Ground-state positivity for the XY model on a triangle with a tail

Each site has a spin ½ with Pauli matrices X, Y, Z, and a string is a product of these. Without a trial state, bound ⟨O⟩ from below in every ground state, for
  (a) H = −3X₁X₂ − X₁X₃ − X₂X₃ − X₃X₄ − 2Y₁Y₂ − Y₁Y₃ − 2Y₂Y₃ − Y₃Y₄
    O = X₁X₃
  (b) H = −X₁X₂ − X₁X₃ − X₂X₃ − X₃X₄ + Y₁Y₂ + Y₁Y₃ + Y₂Y₃ + Y₃Y₄
    O = X₁X₃

Lower bounds are rounded down. Percentages come from the rounded numbers as printed.

(a) No operator A can lower a ground state's energy E₀, so ⟨A†[H, A]⟩ = ⟨A†(H − E₀)A⟩ ≥ 0. Write Re for the Hermitian part. Squares have nonnegative means in any state. Take
  A₁ = 5Y₁ + 4iZ₁X₂
    [H, A₁] = −30iZ₁X₂ − 24Y₁ − 10iZ₁X₃ − 8Y₁X₂X₃ + 8X₁X₂Y₃ − 16Z₁Z₂Y₃
    Re(A₁†[H, A₁]) = −240 + 246X₁X₂ + 82X₁X₃ − 80X₂X₃ + 32Y₁Y₃ + 64Y₂Y₃
  A₂ = 4Y₃Y₄ + iX₁Z₃Y₄ + iX₂Z₃Y₄
    [H, A₂] = −4X₁X₂Y₃Y₄ − 8iX₂Z₃Y₄ − 8iX₁Z₃Y₄ − 4Y₃Y₄ − 4Z₁Y₂Z₃Y₄ − 4Y₁Z₂Z₃Y₄ + 2Y₁X₂X₃Y₄ + 4X₁Y₂X₃Y₄ + 2X₁X₃ + 2X₂X₃
    Re(A₂†[H, A₂]) = −32 − 32X₁X₂ + 40X₂X₃ + 40X₁X₃ + 8Y₁Y₂ + 2Y₁Y₃ + 4Y₂Y₃ + 4Y₃Y₄ − 8Z₁Z₂ + 4X₁X₂Y₃Y₄
  A₃ = 6 − 5X₁X₂ − Y₁Y₃ − 2Y₂Y₃
    A₃² = 66 − 60X₁X₂ − 12Y₁Y₃ − 24Y₂Y₃ + 4Y₁Y₂
Let W = Re(A₁†[H, A₁]) + 2Re(A₂†[H, A₂]) + 3A₃², and compare it with O term by term:
operator | coefficient in W | in 162·O
X₁X₃ | 82 + 2·40 = 162 | 162
X₁X₂ | 246 + 2·(−32) + 3·(−60) = 2 | 0
X₂X₃ | −80 + 2·40 = 0 | 0
Y₁Y₃ | 32 + 2·2 + 3·(−12) = 0 | 0
Y₂Y₃ | 64 + 2·4 + 3·(−24) = 0 | 0
Y₁Y₂ | 2·8 + 3·4 = 28 | 0
Y₃Y₄ | 2·4 = 8 | 0
Z₁Z₂ | 2·(−8) = −16 | 0
X₁X₂Y₃Y₄ | 2·4 = 8 | 0
1 | −240 + 2·(−32) + 3·66 = −106 | 0
So 162·O = W + 106 − 2X₁X₂ − 28Y₁Y₂ − 8Y₃Y₄ + 16Z₁Z₂ − 8X₁X₂Y₃Y₄. As ⟨W⟩ ≥ 0 and no string's mean exceeds 1 in size, ⟨O⟩ ≥ (106 − 2 − 28 − 8 − 16 − 8)/162 = 22/81 ≥ 0.2716.

Numerically (uncertified) the mean is 0.450, of which the bound proves 60%.

(b) A commutator with H has mean 0 in any eigenstate. Take
  A₁ = 12Y₁ + iZ₁X₃ + 8iZ₁X₂ + 2Y₂
    [H, A₁] = −24iZ₁X₂ − 18Y₁X₂X₃ − 18Y₁ − 4iX₁Z₂ − 24iZ₁X₃ − 2X₁Y₂X₃ − 4iZ₂X₃ − 16X₁X₂Y₃ + 2Z₁Y₂Z₃ + 16Z₁Z₂Y₃ + 2Z₁Z₃Y₄
    Re(A₁†[H, A₁]) = −432 + 458X₁X₂ − 424X₂X₃ − 100Z₁Z₂ + 446X₁X₃ − 70Y₁Y₂ − 128Y₁Y₃ + 4Z₁Z₃ − 130Y₂Y₃ − 2Y₃Y₄ + 32Z₂Z₃ + 4Z₁Y₂Z₃Y₄
  A₂ = 12Y₃Y₄ + 5iX₁Z₃Y₄ + 4iX₂Z₃Y₄
    [H, A₂] = −18X₁X₂Y₃Y₄ − 24iX₂Z₃Y₄ − 24iX₁Z₃Y₄ − 18Y₃Y₄ + 10Z₁Y₂Z₃Y₄ + 8Y₁Z₂Z₃Y₄ − 8Y₁X₂X₃Y₄ − 10X₁Y₂X₃Y₄ − 10X₁X₃ − 8X₂X₃
    Re(A₂†[H, A₂]) = −432 − 432X₁X₂ + 450X₂X₃ + 450X₁X₃ − 82Y₁Y₂ − 32Y₁Y₃ − 50Y₂Y₃ − 82Y₃Y₄ + 80Z₁Z₂ − 80X₁X₂Y₃Y₄
  A₃ = 2 + 2Y₁Y₂ + 2Y₁Y₃ + 3Y₂Y₃ + 2iX₁Z₃Y₄
    A₃†A₃ = 25 + 20Y₁Y₂ + 20Y₁Y₃ + 20Y₂Y₃ + 8Z₁Y₂Z₃Y₄ − 12X₁Y₂X₃Y₄
  i[H, Z₁Y₂X₃]/2 = −Y₁Y₂ + Z₁Z₂ − X₁X₃ + Z₁Z₃ + Z₁Y₂Z₃Y₄, whose mean is 0
  i[H, X₁Y₂Z₃]/2 = Z₂Z₃ − Y₂Y₃ − X₁Y₂Y₃X₄ + Z₁Z₃ − X₁X₃ − X₁Y₂X₃Y₄, whose mean is 0
  i[H, X₁Z₃Y₄]/2 = −Y₃Y₄ − X₁X₂Y₃Y₄ + Z₁Y₂Z₃Y₄ − X₁Y₂X₃Y₄ − X₁X₃, whose mean is 0
Let W = Re(A₁†[H, A₁]) + Re(A₂†[H, A₂]) + 8A₃†A₃ + 12(i[H, Z₁Y₂X₃]/2) − 16(i[H, X₁Y₂Z₃]/2) − 80(i[H, X₁Z₃Y₄]/2):
operator | in W | in 980·O
X₁X₃ | 446 + 450 + 12·(−1) − 16·(−1) − 80·(−1) = 980 | 980
X₁X₂ | 458 − 432 = 26 | 0
X₂X₃ | −424 + 450 = 26 | 0
Z₁Z₂ | −100 + 80 + 12 = −8 | 0
Y₁Y₂ | −70 − 82 + 8·20 + 12·(−1) = −4 | 0
Y₁Y₃ | −128 − 32 + 8·20 = 0 | 0
Z₁Z₃ | 4 + 12 − 16 = 0 | 0
Y₂Y₃ | −130 − 50 + 8·20 − 16·(−1) = −4 | 0
Y₃Y₄ | −2 − 82 − 80·(−1) = −4 | 0
Z₂Z₃ | 32 − 16 = 16 | 0
Z₁Y₂Z₃Y₄ | 4 + 8·8 + 12 − 80 = 0 | 0
X₁X₂Y₃Y₄ | −80 − 80·(−1) = 0 | 0
X₁Y₂X₃Y₄ | 8·(−12) − 16·(−1) − 80·(−1) = 0 | 0
X₁Y₂Y₃X₄ | −16·(−1) = 16 | 0
1 | −432 − 432 + 8·25 = −664 | 0
So 980·O = W + 664 − 26X₁X₂ − 26X₂X₃ + 8Z₁Z₂ + 4Y₁Y₂ + 4Y₂Y₃ + 4Y₃Y₄ − 16Z₂Z₃ − 16X₁Y₂Y₃X₄. Thus ⟨O⟩ ≥ (664 − 26 − 26 − 8 − 4 − 4 − 4 − 16 − 16)/980 = 4/7 ≥ 0.5714.

Numerically the mean is 0.742, of which the bound proves 77%.